Gap at charge neutrality of a Dirac cone in a hexagonal superlattice with plane group p31m

In the infinite plane, H = σ·p + U + mσz with p = −i∇ and

U = 0
m = 0.2 + 0.4 C₁ − 0.4 C₂ − 0.4 C₃
C₁ = cos(2x − y) + cos(x − 2y) + cos(x + y)
C₂ = sin(2x − y) − sin(x − 2y) − sin(x + y)
C₃ = cos 2x + cos 2y + cos(2x − 2y)

The coordinates are the phases of the reciprocal basis vectors b₁ and b₂, the second anticlockwise of the first, and energies are in units of ħ|b₁| times the cone's velocity. Reciprocal vectors G = (h, j) have integer entries, and |G|² = h² + hj + j². Number the bands in order as …, −1, 1, …, continuing from the bare cones. Bound Δ = min E₁(k) − max E₋₁(k).

Bounds, including those on ‖W‖ and |k| below, are rounded outwards (lower ones down, upper ones up). Percentages and bounds on Δ come from the printed numbers.

Subdivision bounds the two entries of W = U + mσz: −1.84 ≤ 0.2 + 0.4 C₁ − 0.4 C₂ − 0.4 C₃ ≤ 2.01 and −2.01 ≤ −0.2 − 0.4 C₁ + 0.4 C₂ + 0.4 C₃ ≤ 1.84. So ‖W‖ ≤ 2.01.

H has no lowest level, so a truncated matrix A gives no bound by itself. In the window |E| < 0.54, and for |k| ≤ 0.578, an omitted wave keeps a margin d = |G| − 0.578 − 2.01 − 0.54. If every d is positive, the omitted block of H − E has an inverse between ±1/d, even while W is being switched on. So by the Schur complement, with N states kept, bands −1 and 1 lie between levels N/2 and N/2 + 1 of A − R and the same levels of A + R, where R = Σ W|p⟩⟨p|W/d over the omitted states. A bound counts only if it falls inside the window. Where a coarse search puts the edges:

states | least d | E₋₁ at Γ, in A | certified | E₁ at Γ, in A | certified
14 | (√3 − 0.578) − 2.55 ≈ −1.40 | −0.2000 | no bound | 0.2000 | no bound
38 | (√7 − 0.578) − 2.55 ≈ −0.48 | −0.1677 | no bound | 0.1677 | no bound
86 | (√13 − 0.578) − 2.55 ≈ 0.48 | −0.1725 | [−0.25, −0.09] | 0.1725 | [0.09, 0.25]
170 | (√25 − 0.578) − 2.55 ≈ 1.87 | −0.1708 | [−0.1718, −0.1698] | 0.1708 | [0.1698, 0.1718]
242 | (√36 − 0.578) − 2.55 ≈ 2.87 | −0.17090 | [−0.17093, −0.17086] | 0.17090 | [0.17086, 0.17093]

In A, E₋₁ is too low with 14 or 86 states and too high with 38 or 170 states, and E₁ is too low with 38 or 170 states and too high with 14 or 86 states. The lattice's symmetries, with the spin turned to match and time reversed for each reflection, leave 1/6 of the zone, a quadrilateral with corners Γ = (0, 0), M = (1/2, 0), M′ = (0, 1/2) and K = (1/3, 1/3).

k | bare cones | E₋₁ | E₁
Γ | 0, 0 | [−0.171, −0.170] | [0.170, 0.171]
M | −0.50, 0.50 | [−0.434, −0.433] | [0.433, 0.434]
K | −0.58, 0.58 | [−0.465, −0.464] | [0.464, 0.465]

A is affine in k. On a triangle, the top Ritz value of A + R in the centre's states up to band −1 is convex, and so greatest at a corner. Six triangles give E₋₁ ≤ −0.127:

corners | top Ritz value there
Γ, (0, 1/4), (1/6, 1/6) | −0.127, −0.259, −0.280
Γ, (1/4, 0), (1/6, 1/6) | −0.127, −0.259, −0.280
(0, 1/4), M′, (1/6, 1/6) | −0.265, −0.426, −0.278
(1/6, 1/6), M′, K | −0.284, −0.415, −0.450
(1/6, 1/6), M, K | −0.284, −0.412, −0.450
(1/4, 0), M, (1/6, 1/6) | −0.264, −0.423, −0.278

For E₁, add to A − R a large multiple of the projector on the centre's states up to band −1. By its rank, the least eigenvalue is still at most the level that bounds E₁. That is concave, and so least at a corner. Six triangles give E₁ ≥ 0.127:

corners | least eigenvalue there
Γ, (0, 1/4), (1/6, 1/6) | 0.127, 0.259, 0.280
Γ, (1/4, 0), (1/6, 1/6) | 0.127, 0.259, 0.280
(0, 1/4), M′, (1/6, 1/6) | 0.264, 0.423, 0.278
(1/6, 1/6), M′, K | 0.284, 0.411, 0.450
(1/6, 1/6), M, K | 0.284, 0.415, 0.450
(1/4, 0), M, (1/6, 1/6) | 0.265, 0.426, 0.278

Conversely, E₋₁ ≥ −0.17093 at Γ and E₁ ≤ 0.17093 there too, so Δ ≤ 0.34186. The slack is the distance to that, as a share of its size. Now bisect the worst cell repeatedly, each half keeping its parent's bound if that is better.

triangles | max E₋₁ ≤ | min E₁ ≥ | Δ ≥ | slack | time
6 + 6 | −0.127 | 0.127 | 0.254 | 26% | 1.3 s
24 + 24 | −0.17072 | 0.17072 | 0.34144 | 0.12% | 5.7 s

So 0.34144 ≤ Δ ≤ 0.34186. Discarding the cells whose bounds rule them out puts the maximum within 0.016 of Γ and the minimum within 0.016 of Γ, up to symmetry.